Ising asymmetric ladder, with J₁, J₂, J₃, J₄, J₅, J₆ and h

Each cell of an infinite asymmetric ladder has spins a and b, each ±1. A prime marks a spin of the previous cell, and a double prime one of the cell before that. The energy is the sum over cells of w = J₁ab + J₂aa′ + J₃bb′ + J₄ba′ + J₅aa″ + J₆bb″ − h(a + b). Bound the least energy per cell, E₀, over all sequences, for (J₁, J₂, J₃, J₄, J₅, J₆, h) = (−1, 2, 8, −1, 7, 6, 5), (−1, −2, −1, 1, 2, 1, 1) and (2, −1, 1, 2, 1, 2, 2).

Write a cell (a, b) as U = ++, X = +−, Y = −+ or D = −−. A sequence is a walk v → v′ on 16 states, the last two cells, and w(x) is the cost of appending x. For any function u, u(v′) − u(v) telescopes, so E₀ ≥ min [w + u(v′) − u(v)] over all steps. Any cycle's mean cost is an upper bound, and the best u reaches the minimum mean cycle.

For (−1, 2, 8, −1, 7, 6, 5), no step is cheaper than appending U to DD, so E₀ ≥ −1 − 2 − 8 + 1 − 7 − 6 − 10 = −33. Let fₖ(v) = min [w + fₖ₋₁(v′)], with f₀ = 0, be the least cost of k steps from v.

v | w(U) | w(X) | w(Y) | w(D) | f₁ | f₂ | f₃ | f₄
UU | 11 | −3 | 5 | −13 | −13 | −20 | −41 | −56
UX | −5 | 13 | −11 | 3 | −11 | −16 | −35 | −54
UY | 9 | −9 | 11 | −11 | −11 | −32 | −49 | −60
UD | −7 | 7 | −5 | 5 | −7 | −28 | −43 | −56
XU | −1 | 9 | −7 | −1 | −7 | −18 | −39 | −56
XX | −17 | 25 | −23 | 15 | −23 | −26 | −47 | −66
XY | −3 | 3 | −1 | 1 | −3 | −24 | −43 | −50
XD | −19 | 19 | −17 | 17 | −19 | −34 | −51 | −62
YU | −3 | −17 | 19 | 1 | −17 | −28 | −33 | −52
YX | −19 | −1 | 3 | 17 | −19 | −26 | −37 | −58
YY | −5 | −23 | 25 | 3 | −23 | −42 | −49 | −60
YD | −21 | −7 | 9 | 19 | −21 | −38 | −49 | −56
DU | −15 | −5 | 7 | 13 | −15 | −28 | −35 | −56
DX | −31 | 11 | −9 | 29 | −31 | −38 | −49 | −70
DY | −17 | −11 | 13 | 15 | −17 | −34 | −45 | −50
DD | −33 | 5 | −3 | 31 | −33 | −48 | −61 | −68

Cutting the walk into free pieces of k steps gives E₀ ≥ min fₖ/k = −33, −24, −61/3, −35/2. Karp's algorithm finds the cycle (UUDD), which gives E₀ ≤ −14, leaving gaps of 42%, 22%, 14%, 7.8%. Gaps are relative to the full range of the energy per cell, from the minimum to the maximum mean cycle, 45. Take u = min [fₖ + 14k] over k = 0 to 4. Then no excess Δ = w + u(v′) − u(v) + 14 is negative:

v | u | Δ(U) | Δ(X) | Δ(Y) | Δ(D)
UU | 0 | 25 | 11 | 12 | 0
UX | 0 | 9 | 17 | 2 | 8
UY | −7 | 27 | 7 | 18 | 0
UD | −1 | 7 | 5 | 4 | 0
XU | 0 | 13 | 23 | 0 | 12
XX | −10 | 7 | 39 | 0 | 30
XY | −1 | 9 | 13 | 0 | 6
XD | −9 | 3 | 25 | 0 | 20
YU | −3 | 14 | 0 | 29 | 17
YX | −5 | 0 | 8 | 21 | 27
YY | −14 | 20 | 0 | 39 | 21
YD | −10 | 2 | 0 | 27 | 23
DU | −1 | 0 | 10 | 15 | 27
DX | −17 | 0 | 32 | 21 | 51
DY | −6 | 0 | 4 | 19 | 25
DD | −20 | 0 | 22 | 25 | 45

Δ vanishes along DD → DU → UU → UD → DD, which repeats (UUDD), so E₀ = J₁ − J₅ − J₆ = −14. The only other such cycle, (UYDX), shares no state with it, so there is no residual entropy. Now vary J₃ alone. As E₀ is concave, certificates at the crossings and limits (not shown) prove the whole table.

a ground state | E₀ | range
(UUYY) | J₃ − 6 | J₃ ≤ −8
(UUDD) | −14 | −8 ≤ J₃ ≤ 10
(UUDYUXYYXUYD) | (−32 − J₃)/3 | 10 ≤ J₃ ≤ 23/2
(UUDYXUYD) | (−35 − 2J₃)/4 | 23/2 ≤ J₃ ≤ 31/2
(UXYD) | −1 − J₃ | J₃ ≥ 31/2

For (−1, −2, −1, 1, 2, 1, 1), no step is cheaper than appending U to DU, so E₀ ≥ −1 − 2 − 1 + 1 − 2 − 1 − 2 = −8.

v | w(U) | w(X) | w(Y) | w(D) | f₁ | f₂ | f₃ | f₄
UU | −2 | 0 | 2 | 0 | −2 | −4 | −8 | −16
UX | 0 | −2 | 4 | −2 | −2 | −6 | −12 | −18
UY | 0 | 6 | −4 | −2 | −4 | −8 | −14 | −16
UD | 2 | 4 | −2 | −4 | −4 | −8 | −16 | −18
XU | −4 | 2 | 0 | 2 | −4 | −6 | −8 | −14
XX | −2 | 0 | 2 | 0 | −2 | −6 | −10 | −16
XY | −2 | 8 | −6 | 0 | −6 | −10 | −16 | −18
XD | 0 | 6 | −4 | −2 | −4 | −10 | −16 | −18
YU | −6 | −4 | 6 | 4 | −6 | −8 | −10 | −16
YX | −4 | −6 | 8 | 2 | −6 | −8 | −12 | −16
YY | −4 | 2 | 0 | 2 | −4 | −10 | −12 | −14
YD | −2 | 0 | 2 | 0 | −2 | −10 | −12 | −14
DU | −8 | −2 | 4 | 6 | −8 | −10 | −12 | −16
DX | −6 | −4 | 6 | 4 | −6 | −10 | −12 | −14
DY | −6 | 4 | −2 | 4 | −6 | −12 | −14 | −16
DD | −4 | 2 | 0 | 2 | −4 | −12 | −14 | −16

So E₀ ≥ min fₖ/k = −8, −6, −16/3, −9/2. Karp's algorithm finds the cycle (UUDD), which gives E₀ ≤ −4, leaving gaps of 33%, 17%, 11%, 4.2%. Gaps are relative to the full range, 12. Take u = min [fₖ + 4k] over k = 0 to 4. Then no excess Δ = w + u(v′) − u(v) + 4 is negative:

v | u | Δ(U) | Δ(X) | Δ(Y) | Δ(D)
UU | 0 | 2 | 2 | 4 | 0
UX | −2 | 6 | 4 | 6 | 0
UY | −2 | 4 | 10 | 0 | 2
UD | −4 | 6 | 10 | 2 | 0
XU | 0 | 0 | 4 | 2 | 2
XX | 0 | 2 | 4 | 2 | 0
XY | −4 | 4 | 14 | 0 | 6
XD | −4 | 4 | 12 | 0 | 2
YU | −2 | 0 | 0 | 10 | 6
YX | −2 | 2 | 0 | 10 | 4
YY | −2 | 0 | 6 | 4 | 6
YD | −2 | 0 | 4 | 4 | 2
DU | −4 | 0 | 4 | 10 | 10
DX | −2 | 0 | 2 | 8 | 6
DY | −4 | 0 | 10 | 4 | 10
DD | −4 | 0 | 8 | 4 | 6

Δ vanishes along DD → DU → UU → UD → DD, which repeats (UUDD), so E₀ = J₁ − J₅ − J₆ = −4. The only other such cycle, (UXDY), shares no state with it, so there is no residual entropy. Now vary J₂ alone.

a ground state | E₀ | range
(U) | J₂ | J₂ ≤ −4
(UUDD) | −4 | −4 ≤ J₂ ≤ 4
(UXDUY) | (−8 − 3J₂)/5 | 4 ≤ J₂ ≤ 21/4
(UYUD) | (1 − 2J₂)/2 | J₂ ≥ 21/4

For (2, −1, 1, 2, 1, 2, 2), no step is cheaper than appending Y to XD, so E₀ ≥ −2 − 1 − 1 − 2 − 1 − 2 = −9.

v | w(U) | w(X) | w(Y) | w(D) | f₁ | f₂ | f₃ | f₄
UU | 3 | −7 | 3 | 1 | −7 | −12 | −15 | −22
UX | 1 | −5 | 1 | 3 | −5 | −8 | −15 | −20
UY | 1 | −1 | −3 | 3 | −3 | −8 | −13 | −18
UD | −1 | 1 | −5 | 5 | −5 | −10 | −19 | −24
XU | −1 | −3 | −1 | 5 | −3 | −8 | −13 | −18
XX | −3 | −1 | −3 | 7 | −3 | −10 | −15 | −20
XY | −3 | 3 | −7 | 7 | −7 | −12 | −17 | −22
XD | −5 | 5 | −9 | 9 | −9 | −14 | −23 | −28
YU | 1 | −9 | 5 | 3 | −9 | −14 | −17 | −24
YX | −1 | −7 | 3 | 5 | −7 | −10 | −17 | −22
YY | −1 | −3 | −1 | 5 | −3 | −10 | −15 | −20
YD | −3 | −1 | −3 | 7 | −3 | −8 | −17 | −22
DU | −3 | −5 | 1 | 7 | −5 | −10 | −15 | −20
DX | −5 | −3 | −1 | 9 | −5 | −8 | −13 | −18
DY | −5 | 1 | −5 | 9 | −5 | −14 | −19 | −22
DD | −7 | 3 | −7 | 11 | −7 | −12 | −21 | −26

So E₀ ≥ min fₖ/k = −9, −7, −23/3, −7. Karp's algorithm finds the cycle (UXXY), which gives E₀ ≤ −5, leaving gaps of 25%, 13%, 17%, 13%. Gaps are relative to the full range, 16. Take u = min [fₖ + 5k] over k = 0 to 4. Then no excess Δ = w + u(v′) − u(v) + 5 is negative:

v | u | Δ(U) | Δ(X) | Δ(Y) | Δ(D)
UU | −2 | 8 | 0 | 10 | 4
UX | 0 | 6 | 0 | 4 | 0
UY | 0 | 2 | 2 | 2 | 6
UD | −4 | 8 | 10 | 0 | 8
XU | 0 | 2 | 2 | 4 | 6
XX | 0 | 2 | 4 | 0 | 4
XY | −2 | 0 | 8 | 0 | 12
XD | −8 | 8 | 18 | 0 | 16
YU | −4 | 8 | 0 | 14 | 8
YX | −2 | 6 | 0 | 8 | 4
YY | 0 | 0 | 0 | 4 | 8
YD | −2 | 4 | 6 | 0 | 8
DU | 0 | 0 | 0 | 6 | 8
DX | 0 | 0 | 2 | 2 | 6
DY | −4 | 0 | 8 | 4 | 16
DD | −6 | 4 | 14 | 0 | 16

Δ vanishes along XY → YU → UX → XX → XY, which repeats (UXXY), so E₀ = (−J₁ − J₄ − 2J₆ − h)/2 = −5. Other cycles, such as (UXDY), (XXYY) and (UXXYY), have no excess either. In all, 11 steps on 8 states lie on such cycles. The largest eigenvalue of their adjacency matrix is the root 1.3622 of x⁷ − x⁶ + x⁵ − x⁴ − 2x³ + x² − x + 1, whose logarithm, 0.309, is the residual entropy per cell. Now vary J₂ alone.

a ground state | E₀ | range
(UUXX) | J₂ − 3 | J₂ ≤ −9/4
(UXXYY) | (J₂ − 24)/5 | −9/4 ≤ J₂ ≤ −1
(UXXY) | −5 | −1 ≤ J₂ ≤ 3
(UXDUYXXY) | (−7 − J₂)/2 | 3 ≤ J₂ ≤ 5
(UYXD) | −1 − J₂ | J₂ ≥ 5